A particle in a convex octagon

The vertices are A(0, 0), B(3, 0), C(8, 1), D(8, 4), E(6, 6), F(2, 8), G(1, 6) and H(0, 1). Bound the lowest eigenvalue λ of the continuum −∇² with hard walls.

Bounds are rounded outwards (lower ones down, upper ones up), and mean energies are rounded up. Gaps and errors come from the printed bounds.

Each side has a linear function d that vanishes on it, and a point's distance from it is d/|∇d|.

side | function | length | value at (4, 3) | length/distance
AB | d₁ = y | 3 | 3 | 1
BC | d₂ = 5y + 3 − x | √26 | 14 | 13/7
CD | d₃ = 8 − x | 3 | 4 | 3/4
DE | d₄ = 12 − x − y | 2√2 | 5 | 4/5
EF | d₅ = 18 − x − 2y | 2√5 | 8 | 5/4
FG | d₆ = 2x + 4 − y | √5 | 9 | 5/9
GH | d₇ = 5x + 1 − y | √26 | 18 | 13/9
HA | d₈ = x | 1 | 4 | 1/4

The area is S = 46, the perimeter P = 26.735, and the last column adds up to Q = 7.9071. As 11d₂ + 24d₅ + 7d₇ = 472, the inradius is R ≤ 472/(11√26 + 24√5 + 7√26) ≤ 3.246. With j = 2.4048255… the first zero of J₀, the classical inequalities for convex regions give:

name | inequality | bound
Hersch | λ ≥ (π/2R)² | 0.2341
Makai | λ ≥ (πP/4S)² | 0.2083
Faber–Krahn | λ ≥ πj²/S | 0.3949
Pólya–Szegő | λ ≤ j²Q/2S | 0.4971
Pólya | λ ≤ (πP/2S)² | 0.8335

Next, |∇ψ|² = (1/3)(∂yψ)² + (1/7)(∂xψ + 2∂yψ)² + (2/21)(3∂xψ − ∂yψ)². The longest chords in these directions are 8×(0, 1) (between F and (2, 0)), (18/5)×(1, 2) (between A and (18/5, 36/5)) and (5/2)×(3, −1) (between C and (1/2, 7/2)). On a chord t×v, the squared derivative along v costs at least π²/t², so λ ≥ π²(1/192 + 25/2268 + 8/525) ≥ 0.3105.

Barta's bound is the infimum of −∇²φ/φ for a positive φ. With φ = d₁^0.1 d₂^0.9 d₃^0.7 d₄^0.2 d₅^0.8 d₆^0.4 d₇^0.5 d₈^0.5 that ratio is

0.09/d₁² + 2.34/d₂² + 0.21/d₃² + 0.32/d₄² + 0.8/d₅² + 1.2/d₆² + 6.5/d₇² + 0.25/d₈² − 0.9/(d₁d₂) + 0.04/(d₁d₄) + 0.32/(d₁d₅) + 0.08/(d₁d₆) + 0.1/(d₁d₇) − 1.26/(d₂d₃) + 1.44/(d₂d₄) + 12.96/(d₂d₅) + 5.04/(d₂d₆) + 9/(d₂d₇) + 0.9/(d₂d₈) − 0.28/(d₃d₄) − 1.12/(d₃d₅) + 1.12/(d₃d₆) + 3.5/(d₃d₇) + 0.7/(d₃d₈) − 0.96/(d₄d₅) + 0.16/(d₄d₆) + 0.8/(d₄d₇) + 0.2/(d₄d₈) + 2.4/(d₅d₇) + 0.8/(d₅d₈) − 4.4/(d₆d₇) − 0.8/(d₆d₈) − 2.5/(d₇d₈).

Exact Bernstein coefficients on 15 triangles show it to be at least 0.336. At (3.9, 3.7), where d = (3.7, 17.6, 4.1, 4.4, 6.7, 8.1, 16.8, 3.9), it is 0.3370. This bound is below Faber–Krahn's.

Crouzeix–Raviart elements prove λ₂ ≥ 1.00, so Temple's bound is mean − variance/(1.00 − mean). The trial states are d₁d₂d₃d₄d₅d₆d₇d₈ times a polynomial. The mean energy and variance below belong to the polynomial that is best for Temple, and Rayleigh's upper bound has its own.

degree | terms | mean | variance | Temple | Rayleigh | gap/Rayleigh | time
0 | 1 | 0.5093 | 0.23974 | 0.0207 | 0.5093 | 96% | 6 ms
1 | 3 | 0.5042 | 0.2363 | 0.0275 | 0.5028 | 95% | 7 ms
2 | 6 | 0.4899 | 0.22854 | 0.0418 | 0.4654 | 91% | 8 ms
4 | 15 | 0.4926 | 0.1896 | 0.1189 | 0.4479 | 73% | 10 ms
6 | 28 | 0.4942 | 0.16141 | 0.1750 | 0.4413 | 60% | 30 ms
8 | 45 | 0.4957 | 0.13554 | 0.2269 | 0.4386 | 48% | 50 ms

Lehmann–Goerisch with 961 quintic finite-element functions gives 0.4363315 ≤ λ ≤ 0.4363319. Measured from the latter, Temple's error at degree 8 is about 92 times Rayleigh's. At H, with 168.7°, ψ grows as r^1.07, but these polynomials as r².